The hyperfine ground state of a quantum dot with 105 nuclei

A spin 1/2, S₁, has H = Σ A S₁·I (model values, MHz) with 1 × ⁷¹Ga (I = 3/2, A = 24), 4 × ⁷⁵As (I = 3/2, A = 6) and 100 × ⁷¹Ga (I = 3/2, A = 5). Bound the lowest energy E₀.

Bounds are rounded outwards (lower ones down, upper ones up), term by term in the sums for δ and for the coupled state. Errors come from the printed bounds.

E₀ is at least the sum of the minima of H's parts, and for spins a ≤ b a dot product lies between −a(b+1) and ab. Nucleus by nucleus, E₀ ≥ −24×(1/2)×(3/2 + 1) − 4×6×(1/2)×(3/2 + 1) − 100×5×(1/2)×(3/2 + 1) = −685.

Call the groups' total spins S₂ to S₄. A star of bonds has no sign problem, so by Perron–Frobenius the ground state has each at its largest size, K = 3/2 for S₂, 4×3/2 = 6 for S₃ and 100×3/2 = 150 for S₄. Lieb–Mattis gives its total spin, S = |3/2 + 6 + 150 − 1/2| = 157. The collinear state gives E₀ ≤ −(1/2)×(24×3/2 + 6×6 + 5×150) = −411, and group by group E₀ ≥ −24×(1/2)×(3/2 + 1) − 6×(1/2)×(6 + 1) − 5×(1/2)×(150 + 1) = −428.5.

Slice the couplings into nested layers, each with one coupling to a sum of spins S(…):
  18 S₁·S₂ ≥ −18×(1/2)×(3/2 + 1) = −22.5
  S₁·S(2,3) ≥ −1×(1/2)×(15/2 + 1) = −4.25
  5 S₁·S(2,3,4) ≥ −5×(1/2)×(315/2 + 1) = −396.25
So E₀ ≥ −423.

For spin 1/2 and A > 0 the ground state has every group up and the central spin down, mixed with single flip-flops. Its energy is −ΣAK/2 − δ, where the secular equation reads δ = Σ A²K/(2ΣAK + 2δ − A). Here 2ΣAK = 1644 and A²K = 24²×3/2 = 864, 6²×6 = 216, 5²×150 = 3750. The right side falls with δ, so upper and lower bounds alternate, starting from half the largest A:
  δ ≤ 12 gives δ ≥ 864/1644 + 216/1662 + 3750/1663 ≥ 0.525 + 0.129 + 2.254 = 2.908
  δ ≥ 2.908 gives δ ≤ 864/1625.816 + 216/1643.816 + 3750/1644.816 ≤ 0.532 + 0.132 + 2.28 = 2.944
  δ ≤ 2.944 gives δ ≥ 864/1625.888 + 216/1643.888 + 3750/1644.888 ≥ 0.5314 + 0.1313 + 2.2797 = 2.9424
  δ ≥ 2.9424 gives δ ≤ 864/1625.8848 + 216/1643.8848 + 3750/1644.8848 ≤ 0.5315 + 0.1314 + 2.2798 = 2.9427
So E₀ ≥ −(1644/4 + 2.9427) = −413.9427, and E₀ ≤ −413.9424.

From above, couple spins of sizes a and b to c (a ⊗ b → c), step by step. In a coupled state Sᵢ acts as gᵢS(X) (projection theorem), with g = 1 at first. Joining X to Y adds the energy G times the product S(X)·S(Y), where G = Σ A gᵢgⱼ over the bonds between them:
  Align S(2,3,4) to 315/2: g = 1/105 for spin 3/2, 4/105 for spin 6 and 20/21 for spin 150.
  S₁ with S(2,3,4), 1/2 ⊗ 315/2 → 157: product (24806 − 0.75 − 24963.75)/2 = −79.25, G = 24×(1/105) + 6×(4/105) + 5×(20/21) = 548/105, energy < −413.60.
So E₀ ≤ −413.60, with S = 157.

Diagonalizing 4 states certifies −413.9426 ≤ E₀ ≤ −413.9425 MHz. Measured from the upper end, and relative to the 2.9425 that it gains below the collinear state, the errors are 9212% for nuclei, 495% for groups, 308% for layers, <0.01% for δ's lower bound on E₀ and 12% for the coupled state. At total Sᶻ = 157, ⟨Sᶻ⟩ ≈ −0.496 for S₁, 1.499 for S₂, 6.000 for S₃ and 149.997 for S₄.